The Jordan–Wigner solution of a cluster–Ising model on an open chain of six sites

Each site has a spin ½ with Pauli matrices X, Y, Z, and a string is a product of these. Enclose the lowest eigenvalue E₀ of
  (a) H = −X₁Z₂X₃ − X₂Z₃X₄ − X₃Z₄X₅ − X₄Z₅X₆ − Y₁Y₂ − Y₂Y₃ + 2Y₃Y₄ − Y₄Y₅ − Y₅Y₆
  (b) H = −2X₁Z₂X₃ + X₂Z₃X₄ − 3X₃Z₄X₅ − 3X₄Z₅X₆ + Y₁Y₂ − Y₂Y₃ − Y₃Y₄ − Y₄Y₅ − Y₅Y₆
  (c) H = −X₁Z₂X₃ − 2X₂Z₃X₄ − 2X₃Z₄X₅ − X₄Z₅X₆ − Y₁Y₂ − Y₂Y₃ − 2Y₃Y₄ − Y₄Y₅ − Y₅Y₆

Bounds, including intermediate ones, are rounded outwards (lower ones down, upper ones up). Percentages come from the rounded numbers as printed.

(a) Let aⱼ = Z₁⋯Zⱼ₋₁Xⱼ and bⱼ = Z₁⋯Zⱼ₋₁Yⱼ, which all anticommute and square to 1. Then X₁Z₂X₃ = ia₃b₁, X₂Z₃X₄ = ia₄b₂, X₃Z₄X₅ = ia₅b₃, X₄Z₅X₆ = ia₆b₄, Y₁Y₂ = ia₁b₂, Y₂Y₃ = ia₂b₃, Y₃Y₄ = ia₃b₄, Y₄Y₅ = ia₄b₅, Y₅Y₆ = ia₅b₆. So H = Σ Mⱼₖ iaⱼbₖ. Rotating the a's and the b's separately makes M diagonal, so the levels are Σ ±ε over its singular values ε.

Here M = [[0, −1, 0, 0, 0, 0], [0, 0, −1, 0, 0, 0], [−1, 0, 0, 2, 0, 0], [0, −1, 0, 0, −1, 0], [0, 0, −1, 0, 0, −1], [0, 0, 0, −1, 0, 0]] and MMᵀ = [[1, 0, 0, 1, 0, 0], [0, 1, 0, 0, 1, 0], [0, 0, 5, 0, 0, −2], [1, 0, 0, 2, 0, 0], [0, 1, 0, 0, 2, 0], [0, 0, −2, 0, 0, 1]], with characteristic polynomial x⁶ − 12x⁵ + 48x⁴ − 78x³ + 48x² − 12x + 1 = (x² − 6x + 1)(x² − 3x + 1)². Its roots x = ε² give
  ε² = 3 − 2√2, so 0.414 < ε < 0.415
  ε² = 3 + 2√2, so 2.414 < ε < 2.415
  ε² = 3/2 − √5/2, so 0.618 < ε < 0.619, twice
  ε² = 3/2 + √5/2, so 1.618 < ε < 1.619, twice
The lowest level is at least −0.415 − 0.619 − 0.619 − 1.619 − 1.619 − 2.415 = −7.306 and at most −7.300.

So −7.306 ≤ E₀ ≤ −7.300, and the gap 2ε to the next level is at least 0.828. The term-by-term bound, −10, is 37% deeper than this lower bound.

(b) Here M = [[0, 1, 0, 0, 0, 0], [0, 0, −1, 0, 0, 0], [−2, 0, 0, −1, 0, 0], [0, 1, 0, 0, −1, 0], [0, 0, −3, 0, 0, −1], [0, 0, 0, −3, 0, 0]] and MMᵀ = [[1, 0, 0, 1, 0, 0], [0, 1, 0, 0, 3, 0], [0, 0, 5, 0, 0, 3], [1, 0, 0, 2, 0, 0], [0, 3, 0, 0, 10, 0], [0, 0, 3, 0, 0, 9]], with characteristic polynomial x⁶ − 28x⁵ + 267x⁴ − 1008x³ + 1457x² − 518x + 36 = (x² − 11x + 1)(x² − 3x + 1)(x² − 14x + 36). Its roots x = ε² give
  ε² = 11/2 − 3√13/2, so 0.302 < ε < 0.303
  ε² = 11/2 + 3√13/2, so 3.302 < ε < 3.303
  ε² = 3/2 − √5/2, so 0.618 < ε < 0.619
  ε² = 3/2 + √5/2, so 1.618 < ε < 1.619
  ε² = 7 − √13, so 1.842 < ε < 1.843
  ε² = 7 + √13, so 3.256 < ε < 3.257
The lowest level is at least −0.303 − 0.619 − 1.619 − 1.843 − 3.257 − 3.303 = −10.944 and at most −10.938.

So −10.944 ≤ E₀ ≤ −10.938, and the gap 2ε to the next level is at least 0.604. The term-by-term bound, −14, is 28% deeper than this lower bound.

(c) Here M = [[0, −1, 0, 0, 0, 0], [0, 0, −1, 0, 0, 0], [−1, 0, 0, −2, 0, 0], [0, −2, 0, 0, −1, 0], [0, 0, −2, 0, 0, −1], [0, 0, 0, −1, 0, 0]] and MMᵀ = [[1, 0, 0, 2, 0, 0], [0, 1, 0, 0, 2, 0], [0, 0, 5, 0, 0, 2], [2, 0, 0, 5, 0, 0], [0, 2, 0, 0, 5, 0], [0, 0, 2, 0, 0, 1]], with characteristic polynomial x⁶ − 18x⁵ + 111x⁴ − 252x³ + 111x² − 18x + 1 = (x² − 6x + 1)³. Its roots x = ε² give
  ε² = 3 − 2√2, so 0.414 < ε < 0.415, three times
  ε² = 3 + 2√2, so 2.414 < ε < 2.415, three times
The lowest level is at least −0.415 − 0.415 − 0.415 − 2.415 − 2.415 − 2.415 = −8.49 and at most −8.484.

So −8.490 ≤ E₀ ≤ −8.484, and the gap 2ε to the next level is at least 0.828. The term-by-term bound, −12, is 41% deeper than this lower bound.